Is Seidl's plan optimal for four particles with a Lorentzian repulsion?

On a continuous line, the unit cells from x = 0 to 10 have constant densities ρ = A 0.05, B 0.2, C 0.35, D 0.6, E 0.8, F 0.8, G 0.6, H 0.35, J 0.2, K 0.05. Pairs at distance d repel with w = 30.25/(d² + 30.25). V is the least mean repulsion of any plan, a joint distribution of the 4 positions with density ρ.

Bounds on V are rounded outwards (lower ones down, upper ones up), and percentages come from the printed numbers. Numbers after “at least” are rounded down, and those after “within” up, as is the constant κ.

With ∫xρ = 20 and ∫x²ρ ≈ 114.73, the mean d² of a pair is at most about (2/3)(114.73 − 400/4) = 9.82, which would need a fixed centre of mass. As w is falling and convex in d², V ≥ 4.529.

The running totals of ρ are 0.05, 0.25, 0.6, 1.2, 2, 2.8, 3.4, 3.75, 3.95, 4. Seidl's plan puts particles where they reach t, t + 1, t + 2 and t + 3, for t uniform in (0, 1), moving linearly through
t | positions | repulsion, at the unrounded positions
0 | 0, 3.67, 5, 6.33 | 4.368
0.05 | 1, 3.75, 5.06, 6.42 | 4.653
0.2 | 1.75, 4, 5.25, 6.67 | 4.823
0.25 | 2, 4.06, 5.31, 6.75 | 4.878
0.4 | 2.43, 4.25, 5.5, 7 | 4.937
0.6 | 3, 4.5, 5.75, 7.57 | 4.937
0.75 | 3.25, 4.69, 5.94, 8 | 4.878
0.8 | 3.33, 4.75, 6, 8.25 | 4.823
0.95 | 3.58, 4.94, 6.25, 9 | 4.653
1 | 3.67, 5, 6.33, 10 | 4.368
Integrating over t gives V ≤ 4.816759. The plan would be optimal if w were convex in d, but w is concave below d ≈ 3.18. The tangent at d = 5.5 stays under w down to 0, and using it on that stretch makes w convex and gives V ≥ 4.539566. The two differ because neighbours come within 1.25.

A plan on cell centres becomes a continuous one, with the same distances, when all particles slide together across their cells. This one gives V ≤ 4.799:
probability | cells | d | repulsion, rounded
0.05 | AEFG | 4, 5, 6, 1, 2, 1 | 0.6541 + 0.5475 + 0.4566 + 0.9680 + 0.8832 + 0.9680 = 4.4774
0.15 | BEFG | 3, 4, 5, 1, 2, 1 | 0.7707 + 0.6541 + 0.5475 + 0.9680 + 0.8832 + 0.9680 = 4.7915
0.05 | BEGG | 3, 5, 5, 2, 2, 0 | 0.7707 + 0.5475 + 0.5475 + 0.8832 + 0.8832 + 1.0000 = 4.6321
0.35 | CEFH | 2, 3, 5, 1, 3, 2 | 0.8832 + 0.7707 + 0.5475 + 0.9680 + 0.7707 + 0.8832 = 4.8233
0.05 | DDFJ | 0, 2, 5, 2, 5, 3 | 1.0000 + 0.8832 + 0.5475 + 0.8832 + 0.5475 + 0.7707 = 4.6321
0.15 | DDGG | 0, 3, 3, 3, 3, 0 | 1.0000 + 0.7707 + 0.7707 + 0.7707 + 0.7707 + 1.0000 = 5.0828
0.15 | DEFJ | 1, 2, 5, 1, 4, 3 | 0.9680 + 0.8832 + 0.5475 + 0.9680 + 0.6541 + 0.7707 = 4.7915
0.05 | DEFK | 1, 2, 6, 1, 5, 4 | 0.9680 + 0.8832 + 0.4566 + 0.9680 + 0.5475 + 0.6541 = 4.4774

For a lower bound, take any plan and round each coordinate up or down at random, independently and without bias, to a mesh of spacing h. That adds a variance of h²/6 on average, so if w″ ≤ κ the repulsion rises by at most κh²/6 for each pair, or κh² in all. Here w″ peaks at d² = 30.25, and κ = 0.0166 suffices. Whatever the plan, each cell's weight goes equally to its ends, giving node occupations m. So for any potential u on the nodes, the rounded plan costs at least the mesh bound, Σmu + min(repulsion − Σu), minimized over all their configurations. For h = 1, with an optimal u rounded:
x = 0, 1, 2, 3, 4, 5, 6, 7, 8, 9, 10: m = 0.025, 0.125, 0.275, 0.475, 0.7, 0.8, 0.7, 0.475, 0.275, 0.125, 0.025; u = 0, 0.288, 0.605, 0.913, 1.144, 1.222, 1.159, 0.942, 0.634, 0.318, 0.029
Rounded down, Σmu is 3.8880 and the minimum is 0.8561, with particles at 3, 5, 5 and 9.

Finer meshes, with upper bounds from sliding plans across cells of side h (the best of which stands for V in gap/V), give
h | nodes | mesh bound | κh², rounded up | V ≥ | V ≤ | gap/V | time
1 | 11 | 4.744 | 0.017 | 4.727 | 4.799 | 1.5% | 0.02 s
1/2 | 21 | 4.7683 | 0.0042 | 4.7641 | 4.7821 | 0.38% | 0.04 s
1/4 | 41 | 4.7748 | 0.0011 | 4.7737 | 4.7781 | 0.092% | 0.2 s
1/8 | 81 | 4.77635 | 0.00026 | 4.77609 | 4.77720 | 0.023% | 2 s
1/16 | 161 | 4.776748 | 0.000065 | 4.776683 | 4.776960 | 0.0058% | 12 s

In the finest mesh plan, particles can coincide, and the centre of mass has variance 0.10, against 0.37 in Seidl's. A particle's mean distance to its nearest neighbour, by its cell, is (uncertified)
cell | A | B | C | D | E | F | G | H | J | K
Seidl's plan | 3.21 | 2.41 | 1.78 | 1.38 | 1.26 | 1.26 | 1.38 | 1.78 | 2.41 | 3.21
mesh plan | 4.50 | 3.12 | 1.94 | 0.63 | 0.98 | 0.98 | 0.63 | 1.94 | 3.12 | 4.50

The best of these bounds are 4.776683 ≤ V ≤ 4.776960, so Seidl's plan is too high by at least 0.83%. Changing the range in w = s/(d² + s), and taking the better of the mesh h = 1/8 and the bounds from Seidl's plan:
s | V ≥ | V ≤ | Seidl's plan | which is
2.25 | 1.9083 | 1.9113 | 1.9113 | within 0.16%, but not proved optimal
12.25 | 3.8988 | 3.9006 | 3.9214 | too high by at least 0.53%
81 | 5.4143 | 5.4150 | 5.4506 | too high by at least 0.65%
272.25 | 5.7989 | 5.7992 | 5.8160 | too high by at least 0.28%